Casimir inequalities for a spin-(1, 1, 1, ½) Heisenberg strip with four sites, one triangle and three squares per cell

Each cell n ∈ ℤ has spins aₙ, bₙ, cₙ and dₙ of lengths 1, 1, 1 and ½ (ħ = 1), and

H = Σₙ [aₙ·bₙ + bₙ·cₙ + aₙ·cₙ + bₙ·aₙ₊₁ + cₙ·bₙ₊₁ + cₙ·dₙ + dₙ·aₙ₊₁].

Bound the ground-state energy per cell, e, in exact rationals by adding angular momenta.

Bounds and percentage ranges are rounded outwards (lower ends down, upper ends up), but a fraction's decimal after ≈ is rounded to the nearest. The gap and percentages come from the printed bounds.

Averaged over n, let x = ⟨aₙ·bₙ + bₙ·cₙ⟩/2, y = ⟨aₙ·cₙ⟩, z = ⟨bₙ·aₙ₊₁ + cₙ·bₙ₊₁⟩/2 and u = ⟨cₙ·dₙ + dₙ·aₙ₊₁⟩/2, so that e = 2x + y + 2z + 2u. A block here is two groups of spins, with one coupling inside each and one between them. The pairs in a group of total length A add up to [A(A + 1) − Σs(s + 1)]/2, and groups of lengths A ≥ B have a scalar product in [−B(A + 1), AB]. A block's lowest level, averaged over its images under the lattice's symmetries, is a linear inequality on the means, and a linear program combines these.

Single bonds give x ≥ −2, y ≥ −2, z ≥ −2 and u ≥ −1, so e ≥ −4 − 2 − 4 − 2 = −12.

Blocks of three spins:
- (a₁ + b₁ + c₁)² ≥ 0 puts its three pairs' sum at or above (0 − 3×2)/2, so 2x + y ≥ −3 (the last optimum had −6).
- b₂·(c₁ + a₃) ≥ −1×(2 + 1), so z ≥ −3/2 (was −2).
- d₁·(c₁ + a₂) ≥ −½×(2 + 1), so u ≥ −3/4 (was −1).
Then e = (2x + y) + 2z + 2u ≥ −3 − 3 − 3/2 = −15/2 = −7.5. An optimal point is x = −1, y = −1, z = −3/2, u = −3/4. Such blocks of four, five or six gain nothing in x, y, z and u alone.

Bring in the uncoupled p = ⟨cₙ·aₙ₊₁⟩, q = ⟨aₙ·aₙ₊₁ + cₙ·cₙ₊₁⟩/2 and r = ⟨cₙ·aₙ₊₂⟩, which must cancel in the end:
- With c₁ + a₂ + c₂ + a₃ of length 0, 1, 2, 3 or 4, 3 b₂·(c₁ + a₂ + c₂ + a₃) + c₁·a₂ + c₁·c₂ + c₁·a₃ + a₂·c₂ + a₂·a₃ + c₂·a₃ is at least −4, −9, −10, −10 or −9, so 6x + y + 6z + 2p + 2q + r ≥ −10.
- With c₁ + a₂ + c₂ + a₃ of length 0, 1, 2, 3 or 4, 4 b₂·(c₁ + a₂ + c₂ + a₃) + c₁·a₂ + c₁·c₂ + c₁·a₃ + a₂·c₂ + a₂·a₃ + c₂·a₃ is at least −4, −11, −13, −14 or −14, so 8x + y + 8z + 2p + 2q + r ≥ −14.
- With a₁ + c₁ of length 0, 1 or 2, −a₂·(a₁ + c₁) + a₁·c₁ is at least 0 − 2 = −2, −1 − 1 = −2 or −2 + 1 = −1, so y − p − q ≥ −2.
- With c₁ + a₂ of length 0, 1 or 2, 4 d₁·(c₁ + a₂) + c₁·a₂ is at least 0 − 2 = −2, −4 − 1 = −5 or −6 + 1 = −5, so 8u + p ≥ −5.
- With a₂ + a₃ of length 0, 1 or 2, −2 c₁·(a₂ + a₃) + a₂·a₃ is at least 0 − 2 = −2, −2 − 1 = −3 or −4 + 1 = −3, so −2p + q − 2r ≥ −3.
- c₁·a₃ ≤ 1×1, so r ≤ 1.
Then e = (2/9)(6x + y + 6z + 2p + 2q + r) + (1/12)(8x + y + 8z + 2p + 2q + r) + (25/36)(y − p − q) + (1/4)(8u + p) + (1/12)(−2p + q − 2r) − (5/36)r ≥ −20/9 − 7/6 − 25/18 − 5/4 − 1/4 − 5/36 = −77/12 ≈ −6.4167. An optimal point is x = −1, y = −1, z = −1, u = −17/24, p = 2/3, q = 1/3, r = 1.

All two-group blocks of up to six among seven consecutive spins (ordered a₁, b₁, c₁, d₁, a₂, …), with 15 unknowns, give e ≥ −6.4083 from 12 inequalities, a separate certificate that is not printed. The uncoupled p, q and r were picked with hindsight, by trying subsets of the means in this program's certificate.

From above, take products of blocks in which two groups at full length are coupled to their least total spin. The projection theorem gives the moments, and a bond between blocks has their product. Periods of 1 and 2 cells were searched.
- Single spins, repeated every cell: point a₁, c₁ up and b₁, d₁ down. Then x = −1, y = 1, z = −1 and u = −1/2, so e ≤ −4.
- Pairs: nothing lower was found.
- Up to four spins, repeated every cell: couple c₁ + a₂ (spin 2) with d₁ + b₂ (spin 3/2) to total spin ½, pointing up, so that, for example, ⟨c₁·d₁⟩ = −3/4, ⟨c₁·b₂⟩ = −3/2, ⟨cᶻ₁⟩ = 1/2, ⟨dᶻ₁⟩ = −1/6 and ⟨bᶻ₂⟩ = −1/3. Then x = (−3/2 − 1/6)/2 = −5/6, y = 1/4, z = (−1/6 − 3/2)/2 = −5/6 and u = −3/4, so e ≤ −55/12 ≈ −4.5833.

Numerically, weighted clusters of 9 spins certify e ≥ −6.049 (0.3 s for the best cluster tried), and a matrix-product state of bond dimension 32 certifies e ≤ −5.736 (2 s). The gap between the rational bounds −6.4083 (from all two-group blocks) and −55/12 is 1.82, about 32% of |e| ≈ 5.736. By the numerical bounds, the rational lower bound's own error is 19 to 37% of that gap.

The matrix-product state has x = −0.7507, y = −0.3767, z = −1.2453, u = −0.6840, p = 0.7087, q = 0.3821 and r = 0.7606 (uncertified). Its excess over −77/12, which includes its own error, is the sum of each inequality's slack times its multiplier:

inequality | slack | multiplier | product
6x + y + 6z + 2p + 2q + r ≥ −10 | 0.5895 | 2/9 | 0.1310
8x + y + 8z + 2p + 2q + r ≥ −14 | 0.5975 | 1/12 | 0.0498
y − p − q ≥ −2 | 0.5325 | 25/36 | 0.3698
8u + p ≥ −5 | 0.2367 | 1/4 | 0.0592
−2p + q − 2r ≥ −3 | 0.4435 | 1/12 | 0.0370
r ≤ 1 | 0.2394 | 5/36 | 0.0333

These products, from the rounded means, add up to 0.6801.